Casimir inequalities for a spin-½ Heisenberg strip with five sites, one triangle and one hexagon per cell

Each cell n ∈ ℤ has spins aₙ, bₙ, cₙ, dₙ and fₙ of length ½ (ħ = 1), and

H = Σₙ [aₙ·bₙ + fₙ·cₙ₊₁ + aₙ·cₙ + bₙ·dₙ + dₙ·fₙ + bₙ·fₙ + cₙ·aₙ₊₁].

Bound the ground-state energy per cell, e, in exact rationals by adding angular momenta.

Bounds and percentage ranges are rounded outwards (lower ends down, upper ends up), but a fraction's decimal after ≈ is rounded to the nearest. The gap and percentages come from the printed bounds.

Averaged over n, let x = ⟨aₙ·bₙ + fₙ·cₙ₊₁⟩/2, y = ⟨aₙ·cₙ⟩, z = ⟨bₙ·dₙ + dₙ·fₙ⟩/2, u = ⟨bₙ·fₙ⟩ and v = ⟨cₙ·aₙ₊₁⟩, so that e = 2x + y + 2z + u + v. A block here is two groups of spins, with one coupling inside each and one between them. The pairs in a group of total length A add up to [A(A + 1) − Σs(s + 1)]/2, and groups of lengths A ≥ B have a scalar product in [−B(A + 1), AB]. A block's lowest level, averaged over its images under the lattice's symmetries, is a linear inequality on the means, and a linear program combines these.

Single bonds give x ≥ −3/4, y ≥ −3/4, z ≥ −3/4, u ≥ −3/4 and v ≥ −3/4, so e ≥ −3/2 − 3/4 − 3/2 − 3/4 − 3/4 = −21/4 = −5.25.

Blocks of three spins:
- a₁·(b₁ + c₁) ≥ −½×(1 + 1), so x + y ≥ −1 (the last optimum had −3/2).
- a₂·(c₁ + b₂) ≥ −½×(1 + 1), so x + v ≥ −1 (was −3/2).
- (b₁ + d₁ + f₁)² ≥ 3/4 (spin ½ or more) puts its three pairs' sum at or above (3/4 − 3×3/4)/2, so 2z + u ≥ −3/4 (was −9/4).
Then e = (x + y) + (x + v) + (2z + u) ≥ −1 − 1 − 3/4 = −11/4 = −2.75. An optimal point is x = −1/2, y = −1/2, z = −1/8, u = −1/2, v = −1/2. Such blocks of four, five or six gain nothing in x, y, z, u and v alone.

Bring in the uncoupled p = ⟨aₙ·dₙ + dₙ·cₙ₊₁⟩/2 and q = ⟨aₙ·fₙ + bₙ·cₙ₊₁⟩/2, which must cancel in the end:
- a₂·(c₁ + b₂ + c₂) ≥ −½×(3/2 + 1), so x + y + v ≥ −5/4 (was −3/2).
- b₁·(a₁ + d₁) ≥ −½×(1 + 1), so x + z ≥ −1.
- With a₁ + d₁ + f₁ of length ½ or 3/2, 3 b₁·(a₁ + d₁ + f₁) + a₁·d₁ + a₁·f₁ + d₁·f₁ is at least −9/4 − 3/4 = −3 or −15/4 + 3/4 = −3, so 3x + 4z + 3u + p + q ≥ −3.
- With d₁ + f₁ of length 0 or 1, −2 a₁·(d₁ + f₁) + d₁·f₁ is at least 0 − 3/4 = −3/4 or −1 + 1/4 = −3/4, so z − 2p − 2q ≥ −3/4.
Then e = (x + y + v) + (1/3)(x + z) + (2/9)(3x + 4z + 3u + p + q) + (1/3)(2z + u) + (1/9)(z − 2p − 2q) ≥ −5/4 − 1/3 − 2/3 − 1/4 − 1/12 = −31/12 ≈ −2.5833. An optimal point is x = −7/12, y = −5/12, z = −5/12, u = 1/12, v = −1/4, p = 1/4, q = −1/12.

All two-group blocks of up to six among seven consecutive spins (ordered a₁, b₁, c₁, d₁, f₁, a₂, …), with 19 unknowns, give e ≥ −63/25 = −2.52 from 13 inequalities, a separate certificate that is not printed. The uncoupled p and q were picked with hindsight, by trying subsets of the means in this program's certificate.

From above, take products of blocks in which two groups at full length are coupled to their least total spin. The projection theorem gives the moments, and a bond between blocks has their product. Periods of 1 and 2 cells were searched.
- Single spins, repeated every cell: point a₁, d₁, f₁ up and b₁, c₁ down. Then x = −1/4, y = −1/4, z = (1/4 − 1/4)/2 = 0, u = −1/4 and v = −1/4, so e ≤ −5/4 = −1.25.
- Pairs, repeated every two cells: couple a₁ with c₁ to a singlet, so that ⟨a₁·c₁⟩ = −3/4; likewise b₁ with d₁; likewise f₁ with c₂; likewise a₂ with b₂; likewise d₂ with f₂. Then x = (2×0 − 2×3/4)/4 = −3/8, y = (−3/4 + 0)/2 = −3/8, z = (2×0 − 2×3/4)/4 = −3/8, u = 0 and v = 0, so e ≤ −15/8 = −1.875.
- Up to five spins: nothing lower was found.

Numerically, locally translation-invariant density matrices on 11 spins certify e ≥ −2.276 (0.5 s for the best cluster tried), and a matrix-product state of bond dimension 32 certifies e ≤ −2.207 (1 s). The gap between the rational bounds −63/25 (from all two-group blocks) and −15/8 is 0.645, about 29% of |e| ≈ 2.207. By the numerical bounds, the rational lower bound's own error is 37 to 49% of that gap.

The matrix-product state has x = −0.478, y = −0.274, z = −0.316, u = −0.046, v = −0.300, p = 0.120 and q = 0.034 (uncertified). Its excess over −31/12 is the sum of each inequality's slack times its multiplier:

inequality | slack | multiplier | product
x + y + v ≥ −5/4 | 0.198 | 1 | 0.198
x + z ≥ −1 | 0.206 | 1/3 | 0.069
3x + 4z + 3u + p + q ≥ −3 | 0.318 | 2/9 | 0.071
2z + u ≥ −3/4 | 0.072 | 1/3 | 0.024
z − 2p − 2q ≥ −3/4 | 0.126 | 1/9 | 0.014

These products, from the rounded means, add up to 0.376.

With coupling J on the v bonds, e = 2x + y + 2z + u + Jv. Leaving out the uncoupled pairs, the inequalities above give:

J | optimal x, y, z, u, v | e ≥
0 to 2 | −3/4, −1/4, −1/4, −1/4, −1/4 | −5/2 − (1/4)J
2 to 4 | −1/4, −1/4, 0, −3/4, −3/4 | −3/2 − (3/4)J